A strict-correlation bound on the ground state of three electrons hopping on 6 sites in a row

A finite lattice model has three spin-½ electrons, at most two per site. The sites are at A 0, B 1, C 2, D 3, E 4, F 5. The Coulomb pair energy 100/r is rounded to w = 100, 50, 33, 25, 20 at distances r = 1, 2, 3, 4, 5. A pair on one site has w = 200. An attraction −w to each of A, B and C (−200 on the site itself) gives the rounded site energies v = A −350, B −400, C −350, D −183, E −108, F −78. With n_i counting the particles on site i, the Hamiltonian is Ĥ = T + Σ v_i n_i + W, where W is the total repulsion and T hops with amplitude −t = −50 along the bonds AB, BC, CD, DE, EF. E₀ is its lowest eigenvalue.

Bounds are rounded outwards (lower ones down, upper ones up). Gaps come from the printed numbers.

The pair energies are
    A   B   C   D   E   F
A 200 100  50  33  25  20
B     200 100  50  33  25
C         200 100  50  33
D             200 100  50
E                 200 100
F                     200

Upper bounds. Without hopping, the best configuration (list of occupied sites) is ABC, with repulsion 100 + 50 + 100 = 250 and site energy −1100, so E₀ ≤ −850. A trial vector from diagonalizing 90 states of least |S_z| gives E₀ ≤ −961.38, with ⟨n⟩ = A 0.94, B 0.97, C 0.90, D 0.17, E 0.02, F 0.002. Gaps are relative to the 111.38 that hopping gains.

Lower bounds. For any potential u, Ĥ = (T + Σ (v_i + u_i) n_i) + (W − Σ u_i n_i). The first part describes free fermions, and is at least the sum of its lowest filled levels, which are rounded down here. The second is classical, and is at least its minimum over the 50 configurations.
1. Take u = 0. The filled levels sum to −2·451.72 − 358.08 = −1261.52. The classical minimum is 103, at ACF (tied with ADF). So E₀ ≥ −1158.52 (gap 177%).
2. Take u = −v, which leaves bare hopping. The filled levels sum to −2·90.10 − 62.35 = −242.55. The classical minimum is 250 − 1100 = −850, at ABC. So E₀ ≥ −1092.55 (gap 118%).
3. Take the mean field of the trial occupations, Σ_{j≠i} w_ij ⟨n_j⟩ + 100⟨n_i⟩, rounded and shifted: u = (159, 207, 169, 106, 37, 0). The filled levels sum to −2·263.87 − 198.66 = −726.40. The classical minimum is 183 − 472 = −289, at ABD. So E₀ ≥ −1015.40 (gap 49%).
4. Maximize over u, which is Kohn–Sham theory with the strictly correlated functional, and round: u = (94, 147, 117, 50, 22, 0). The filled levels sum to −2·323.10 − 256.17 = −902.37. The classical minimum is 250 − 358 = −108, at ABC (tied with ABD, ACE and ACF). So E₀ ≥ −1010.37 (gap 44%).

Before u is rounded, mixtures of the free ground states and of the classical minima share one density, A 1.00, B 0.99, C 0.87, D 0.13, E 0.01, F 0.0008 (uncertified). The determinant of the filled levels is itself a trial state, with energy at most −944.4. The gap of 48.99 has two sources: the trial vector lies 13.44 above step 4's sum of levels and 35.55 above its classical minimum. Eight of the vector's likeliest configurations are
configuration | repulsion W | Σu | W − Σu above its minimum | probability
ABC | 100 + 50 + 100 = 250 | 358 | 0 | 0.506
ABD | 100 + 33 + 50 = 183 | 291 | 0 | 0.095
ACC | 50 + 50 + 200 = 300 | 328 | 80 | 0.081
BBC | 200 + 100 + 100 = 400 | 411 | 97 | 0.078
AAC | 200 + 50 + 50 = 300 | 305 | 103 | 0.066
ABB | 100 + 100 + 200 = 400 | 388 | 120 | 0.049
ACD | 50 + 33 + 100 = 183 | 261 | 30 | 0.028
BBD | 200 + 50 + 50 = 300 | 344 | 64 | 0.025

Changing the hopping, with u optimized anew and each gap relative to that hopping's gain:
t | E₀ ≥, with u = 0 | E₀ ≥, best u | E₀ ≤ | gap
2 | −1047.4 | −855.697 | −850.279 | 1942%
5 | −1049.1 | −864.39 | −851.73 | 732%
20 | −1074.1 | −910.10 | −874.52 | 145%
50 | −1158.6 | −1010.37 | −961.38 | 44%
200 | −1741.7 | −1644.79 | −1597.40 | 6.3%